A lower bound worked in full for H₂AlBH, (3e, 4o)

The model geometry is planar C2v, with these bond lengths in Å: Al–B 2.04; B–H1 1.20; Al–H2, Al–H3 1.59. Angles: Al–B–H1 180°, H2–Al–B 119°. H is the Coulomb Hamiltonian of 3 electrons in the 4 natural orbitals of a ²B₁ CASSCF/cc-pVDZ solution, with 9 inner orbitals (6 a₁, 1 b₁, 2 b₂) kept full.

Orbitals (C2v labels; main atomic weights; outer means beyond the valence shells):
1 (a₁): σ(B–H1); H1 1s 48%, B 2p 32%
2 (b₁): π(Al–B); B 2p 80%, Al 3p 18%
3 (a₁): σ*(B–H1); H1 1s 50%, B 2s 25%
4 (b₂): partly outer

With E_pq = Σ_σ a†_pσ a_qσ, and leaving out the constant energy of the nuclei and inner orbitals, H = Σ h_pq E_pq + ½ Σ (pq|rs)(E_pq E_rs − δ_qr E_ps). The integrals below, rounded to whole millihartrees (mEh), define this finite model, whose lower bounds say nothing about the continuum. Those not related to them by permutation symmetry are zero.
h₁₁ = −1557, h₂₂ = −964, h₃₃ = −767, h₄₄ = −770, h₁₃ = 2
(11|11) = 632, (22|22) = 373, (33|33) = 644, (44|44) = 564, (11|22) = 344, (11|33) = 613, (11|44) = 563, (22|33) = 353, (22|44) = 342, (33|44) = 540
(12|12) = 23, (13|13) = 147, (14|14) = 107, (23|23) = 21, (24|24) = 9, (34|34) = 41
(11|13) = 48, (12|23) = −19, (13|22) = −58, (13|33) = 68, (13|44) = 9, (14|34) = −11

Enclose its lowest doublet energy E by a trial state and a certificate short enough to check.

Energy bounds are rounded outwards (lower ones down, upper ones up), and floors on eigenvalues and the certificate's constant are rounded down. Gaps come from the printed energies.

The determinant Φ with occupations |2100⟩ has E₀ = 2h₁₁ + h₂₂ + (11|11) + 2(11|22) − (12|12) = −2781. These orthogonal functions have its spin:
E₃₁²Φ/2, with coupling to Φ (13|13) = 147, lies −2h₁₁ + 2h₃₃ − (11|11) + (33|33) − 2(11|22) + 2(22|33) + (12|12) − (23|23) = 1612 above it
E₄₁²Φ/2, with coupling to Φ (14|14) = 107, lies −2h₁₁ + 2h₄₄ − (11|11) + (44|44) − 2(11|22) + 2(22|44) + (12|12) − (24|24) = 1516 above it
E₂₁E₃₂Φ, with squared norm 2 and coupling to Φ −h₁₃ − (11|13) + 2(12|23) − (13|22) = −30
On Φ and these, H − E₀ has the lower triangle [0; 147, 1612; 107, 41, 1516; −30, 7, 11, 1484]. The coefficients 1, −0.09, −0.07, 0.02 give E ≤ −2781 − 21.1002/1.0138 ≤ −2801.81. Full CI, which is numerically exact, gives E ≤ −2802.098, so the correlation energy E₀ − E is 21.098 mEh.

On 3 electrons, H is a sum over pairs of K = (h + h′)/2 + v, where h and h′ act on the pair's two electrons and v is their repulsion. A doublet has on average 1.5 singlet and 1.5 triplet pairs. Each costs at least K's lowest eigenvalue for its spin (the D condition). The normalized pair 11 has 2×(−1557)/2 + 632 = −925.0, and 12 has (−1557 − 964)/2 + 344 ± 23. Here are K's blocks, as rounded lower triangles, each with a floor on its eigenvalues that was proved by exact elimination.
Singlet 11, 13, 22, 33, 44: [−925.0; 69.3, −402.0; 23.0, −26.9, −591.0; 147.0, 97.6, 21.0, −123.0; 107.0, −15.6, 9.0, 41.0, −206.0] ≥ −970.3
Singlet 12, 23: [−893.5; −76.0, −491.5] ≥ −907.4
Singlet 14, 34: [−493.5; −1.0, −187.5] ≥ −493.6
Singlet 24: −516.0
Triplet 12, 23: [−939.5; 38.0, −533.5] ≥ −943.1
Triplet 13: −696.0
Triplet 14, 34: [−707.5; 21.0, −269.5] ≥ −708.6
Triplet 24: −534.0
So E ≥ −1.5×970.3 − 1.5×943.1 = −2870.1, a gap of 322% of the correlation energy.

Holes give the Q condition. The full shell has the Fock elements F₁₁ = −1557 + 632 + 2×344 − 23 + 2×613 − 147 + 2×563 − 107 = 1838, F₂₂ = −964 + 373 + 2×344 − 23 + 2×353 − 21 + 2×342 − 9 = 1434, F₃₃ = −767 + 644 + 2×613 − 147 + 2×353 − 21 + 2×540 − 41 = 2680, F₄₄ = −770 + 564 + 2×563 − 107 + 2×342 − 9 + 2×540 − 41 = 2527 and F₁₃ = 50, and the energy tr(h + F) = 4421. Its 5 holes have −F for h and the same repulsion, and form 4 singlet and 6 triplet pairs.
Singlet 11, 13, 22, 33, 44: [−287.0; 50.2, −369.5; 23.0, −26.9, −344.0; 147.0, 78.5, 21.0, −696.0; 107.0, −15.6, 9.0, 41.0, −699.5] ≥ −757.6
Singlet 12, 23: [−451.0; −89.5, −654.5] ≥ −688.3
Singlet 14, 34: [−421.3; −14.5, −720.8] ≥ −721.6
Singlet 24: at least −639.3
Triplet 12, 23: [−497.0; 51.5, −696.5] ≥ −709.1
Triplet 13: −663.5
Triplet 14, 34: [−635.3; 7.5, −802.8] ≥ −803.2
Triplet 24: at least −657.3
So E ≥ 4421 − 4×757.6 − 6×803.2 = −3428.6, a gap of 2969%.

Subtracting squares first does better. Let γ_pq = ⟨E_pq⟩ and Γ_pq,rs = Σ_στ ⟨a†_pσ a†_qτ a_sτ a_rσ⟩ = Γ_qp,sr = Γ_rs,pq in a real state, so that ⟨H⟩ = Σ h_pq γ_pq + ½ Σ (pr|qs) Γ_pq,rs. ‖B‖² is ⟨B†B⟩ summed over any spin components, P†_pq = a†_p↑a†_q↓ + a†_q↑a†_p↓ (one term if p = q), and σ_pq = a†_p σ a_q with Pauli's matrices.
s₁ = ‖σ₁₃ − 0.17σ₁₁ − 0.09σ₃₁ + 0.05σ₂₂‖² = 0.111γ₁₁ + 0.0075γ₂₂ + 3γ₃₃ − 1.02γ₁₃ − 0.0867Γ₁₁,₁₁ + 0.017Γ₁₂,₁₂ + 0.034Γ₁₂,₂₁ − 2.0162Γ₁₃,₁₃ − 1.0081Γ₁₃,₃₁ − 0.0075Γ₂₂,₂₂ + 0.9282Γ₁₁,₁₃ + 0.54Γ₁₁,₃₃ − 0.182Γ₁₂,₂₃ − 0.091Γ₁₂,₃₂
s₂ = ‖σ₄₄ + 0.81σ₁₁‖² = 1.9683γ₁₁ + 3γ₄₄ − 1.9683Γ₁₁,₁₁ − 1.62Γ₁₄,₁₄ − 3.24Γ₁₄,₄₁ − 3Γ₄₄,₄₄
s₃ = ‖P†₁₁ + 0.09P†₃₃ + 0.07P†₄₄ + 0.05P†₂₂‖² = 1.0155 − γ₁₁ − 0.0025γ₂₂ − 0.0081γ₃₃ − 0.0049γ₄₄ + 0.5Γ₁₁,₁₁ + 0.00125Γ₂₂,₂₂ + 0.00405Γ₃₃,₃₃ + 0.00245Γ₄₄,₄₄ + 0.05Γ₁₁,₂₂ + 0.09Γ₁₁,₃₃ + 0.07Γ₁₁,₄₄ + 0.0045Γ₂₂,₃₃ + 0.0035Γ₂₂,₄₄ + 0.0063Γ₃₃,₄₄
s₄ = ‖E₁₄ − 0.13E₃₄ + 0.07E₄₁‖² = 0.0049γ₁₁ + 1.0169γ₄₄ + 1.0049Γ₁₄,₄₁ + 0.0169Γ₃₄,₄₃ + 0.14Γ₁₁,₄₄ − 0.0182Γ₁₃,₄₄ − 0.26Γ₁₄,₄₃

In ⟨H⟩ − 184.5s₁ − 67.4s₂ − 391s₃ − 324s₄, these coefficients change:
constant: −1.0155×391 ≥ −397.07
γ₁₁: −1557 − 0.111×184.5 − 1.9683×67.4 + 391 − 0.0049×324 ≈ −1320.73
γ₂₂: −964 − 0.0075×184.5 + 0.0025×391 ≈ −964.41
γ₃₃: −767 − 3×184.5 + 0.0081×391 ≈ −1317.33
γ₄₄: −770 − 3×67.4 + 0.0049×391 − 1.0169×324 ≈ −1299.76
γ₁₃: 4 + 1.02×184.5 = 192.19
Γ₁₁,₁₁: 316 + 0.0867×184.5 + 1.9683×67.4 − 0.5×391 ≈ 269.16
Γ₁₂,₁₂: 344 − 0.017×184.5 ≈ 340.86
Γ₁₂,₂₁: 23 − 0.034×184.5 ≈ 16.73
Γ₁₃,₁₃: 613 + 2.0162×184.5 ≈ 984.99
Γ₁₃,₃₁: 147 + 1.0081×184.5 ≈ 332.99
Γ₁₄,₁₄: 563 + 1.62×67.4 ≈ 672.19
Γ₁₄,₄₁: 107 + 3.24×67.4 − 1.0049×324 ≈ −0.21
Γ₂₂,₂₂: 186.5 + 0.0075×184.5 − 0.00125×391 ≈ 187.4
Γ₃₃,₃₃: 322 − 0.00405×391 ≈ 320.42
Γ₃₄,₄₃: 41 − 0.0169×324 ≈ 35.52
Γ₄₄,₄₄: 282 + 3×67.4 − 0.00245×391 ≈ 483.24
Γ₁₁,₁₃: 96 − 0.9282×184.5 ≈ −75.25
Γ₁₁,₂₂: 23 − 0.05×391 = 3.45
Γ₁₁,₃₃: 147 − 0.54×184.5 − 0.09×391 = 12.18
Γ₁₁,₄₄: 107 − 0.07×391 − 0.14×324 = 34.27
Γ₁₂,₂₃: −38 + 0.182×184.5 ≈ −4.42
Γ₁₂,₃₂: −116 + 0.091×184.5 ≈ −99.21
Γ₁₃,₄₄: −22 + 0.0182×324 ≈ −16.1
Γ₁₄,₄₃: −22 + 0.26×324 = 62.24
Γ₂₂,₃₃: 21 − 0.0045×391 ≈ 19.24
Γ₂₂,₄₄: 9 − 0.0035×391 ≈ 7.63
Γ₃₃,₄₄: 41 − 0.0063×391 ≈ 38.54
Sharing each, unrounded, among its equal moments gives new integrals, and a new K.
Singlet 11, 13, 22, 33, 44: [−782.41; 14.74, −1.05; 3.45, −26.87, −589.62; 12.18, 164.12, 19.24, −676.50; 34.27, −11.39, 7.63, 38.54, −333.28] ≥ −785.83
Singlet 12, 23: [−784.98; −3.77, −766.87] ≥ −785.74
Singlet 14, 34: [−638.27; 88.17, −733.02] ≥ −785.74
Singlet 24: at least −781.09
Triplet 12, 23: [−818.43; −0.65, −808.87] ≥ −818.48
Triplet 13: at least −667.04
Triplet 14, 34: [−637.85; 25.93, −804.07] ≥ −808.03
Triplet 24: at least −799.09
So E ≥ −397.07 − 1.5×785.83 − 1.5×818.48 ≥ −2803.54, a gap of 6.8%, and with the short trial state −2803.54 ≤ E ≤ −2801.81.

What each square buys, with the weights optimized afresh each time:
square | E ≥ with those up to it | E ≥ with all but it
s₁ | −2821.9 | −2831.9
s₂ | −2814.9 | −2817.7
s₃ | −2805.8 | −2812.5
s₄ | −2803.5 | −2805.8

A semidefinite program over all squares of aa, a†a† and a†a (DQG) certifies −2802.714 (a gap of 2.9%, in 0.08 s). Adding T1 and T2′, the sums of two squares of cubic operators whose three-electron terms cancel, gives −2802.099 (exact but for rounding).